⁹⁰Mo in the p1/2–g9/2 shell model with a surface delta force

⁹⁰Mo is modelled as four protons and ten neutrons outside an inert ⁷⁶Sr core, in the finite basis of the orbits 1p1/2 and 0g9/2 at ε = 0 and 0.9 MeV. They interact only through the surface delta force −4πA δ(Ω₁₂), with all radial integrals set to 1 and A = 0.5 MeV for pairs of isospin 0 and 0.3 MeV for isospin 1. Bound the ground-state energy E, the lowest of 2,216 levels.

Bounds are rounded outwards (lower ones down, upper ones up). Gaps come from the printed numbers.

Diagonal elements of the interaction V, in MeV:
p1/2–p1/2, J = 0, 1: −0.30, −0.50
p1/2–g9/2, J = 4, 5: −1.00, −0.55 (T = 0) and 0, −0.27 (T = 1)
g9/2–g9/2, J = 0…9: −1.50, −1.29, −0.36, −0.56, −0.19, −0.45, −0.11, −0.50, −0.06, −0.91
Between J = 0 pairs in p1/2, g9/2, V ≈ [−0.30, −0.67; −0.67, −1.50].

Average over all determinants of protons (p1/2)² (g9/2)², neutrons (p1/2)² (g9/2)⁸. Pair counts times means of the unrounded V, isospin 0 then 1, are 3·(−0.5000) + 3·(−0.3000) for p1/2–p1/2, 10·(−0.7500) + 30·(−0.1500) for p1/2–g9/2 and 8.8·(−0.6818) + 36.2·(−0.1667) for g9/2–g9/2. With Σε = 9, this centroid gives E ≤ −17.43.

H is the sum over 91 pairs of V + (ε₁ + ε₂)/13, whose lowest eigenvalues, with their (J, T), are at least −1.687 (0⁺, 1), −1.493 (1⁺, 0), −0.931 (4⁻, 0) and −0.769 (9⁺, 0). So E ≥ 91·(−1.687) ≥ −153.52. By Yang's bound one pair state holds at most 14·12/(2·24) = 7/2 pairs, so filling the multiplets gives E ≥ (21/2)·(−1.687) + (21/2)·(−1.493) + (63/2)·(−0.931) + (77/2)·(−0.769) ≥ −92.33.

Minimizing ⟨H⟩ over two-body density matrices that obey necessary conditions gives a lower bound. Coupled to good angular momentum, the matrix has 18 entries, with ⟨T²⟩ ≥ 12. D, Q and G require ⟨O†O⟩ ≥ 0 for O = aa, a†a† and a†a, and T1 and T2 require ⟨O†O + OO†⟩ ≥ 0 for a†a†a† and a†a†a, in blocks labelled by the rank, parity and isospin of O. Where a row's optimum clearly violates a block not yet imposed, one is named. The last row gives up isospin averaging, to fix exactly Z = 4 valence protons.
conditions | blocks, largest size | E ≥ | gap | violated eigenvalue | time
D | 14, 2 | −153.442 | 3535% | G(1⁺, 0): −8.0 | 10 ms
DQ | 28, 2 | −85.030 | 1707% | G(1⁺, 0): −3.4 | 20 ms
DG | 38, 2 | −24.892 | 99% | Q(1⁺, 0): −0.36 | 30 ms
DQG | 52, 2 | −23.829 | 71% | T2(5/2⁺, 1/2): −0.28 | 50 ms
+T1 | 93, 5 | −23.446 | 61% | T2(5/2⁺, 1/2): −0.20 | 0.1 s
+T2 | 140, 16 | −21.677 | 13% | – | 0.2 s
+sharp Z | 156, 32 | −21.264 | 2.5% | – | 0.5 s
From above, Hartree–Fock (0.1 s) gives −18.742 and diagonalization in the better parity sector (1,122 states, 0.2 s) gives −21.172. So −21.264 ≤ E ≤ −21.172 MeV, with the lower bound from the +sharp Z row, whose own certificate isn't printed. Gaps to that upper bound are shares of 3.742 MeV, the trial state's gain below the centroid.

In the trial state, the DQG certificate's squares make up its gap of 2.657 MeV (Q 54%, G 46%). Of its 24 G blocks, these matter most. Listed, from unrounded values, are the lowest eigenvalue at the DQ optimum, the MeV lost if the block is dropped, its squares' value in the trial state, and the main transitions in its leading square.
block | eigenvalue | loss | value | transitions
(1⁺, 0) | −3.44 | 2.3 | 0.01 | 94% g9/2→g9/2, 6% p1/2→p1/2
(3⁺, 0) | −3.44 | 1.4 | 0.01 | 100% g9/2→g9/2
(5⁻, 0) | −3.09 | 1.2 | 0.08 | 77% g9/2→p1/2, 23% p1/2→g9/2
(1⁺, 1) | −0.86 | 1.2 | 1.06 | 63% g9/2→g9/2, 37% p1/2→p1/2
(5⁺, 0) | −3.44 | 0.51 | 0.06 | 100% g9/2→g9/2

The orbits' occupations (uncertified), and the number of pairs in the fullest J = 0 isotriplet, with I the total spin:
optimum | p1/2 | g9/2 | pairs | ⟨I²⟩
DQ | 2.61 | 11.39 | 45.49 | −1713.1
DQG | 3.29 | 10.71 | 3.18 | 5.8
+T1 | 2.67 | 11.33 | 3.16 | 9.9
+T2 | 3.32 | 10.68 | 3.28 | 1.6
Hartree–Fock | 4.00 | 10.00 | 3.00 | 20.3
diagonalization | 3.36 | 10.64 | 3.41 | 0

With ⟨H⟩ ≤ −21.17 added, the last rung proves that the lowest state has, on average, 2.91 to 3.71 nucleons in p1/2 and 10.29 to 11.09 in g9/2. So p1/2 holds at least 0.29 fewer than the 4 of simple filling.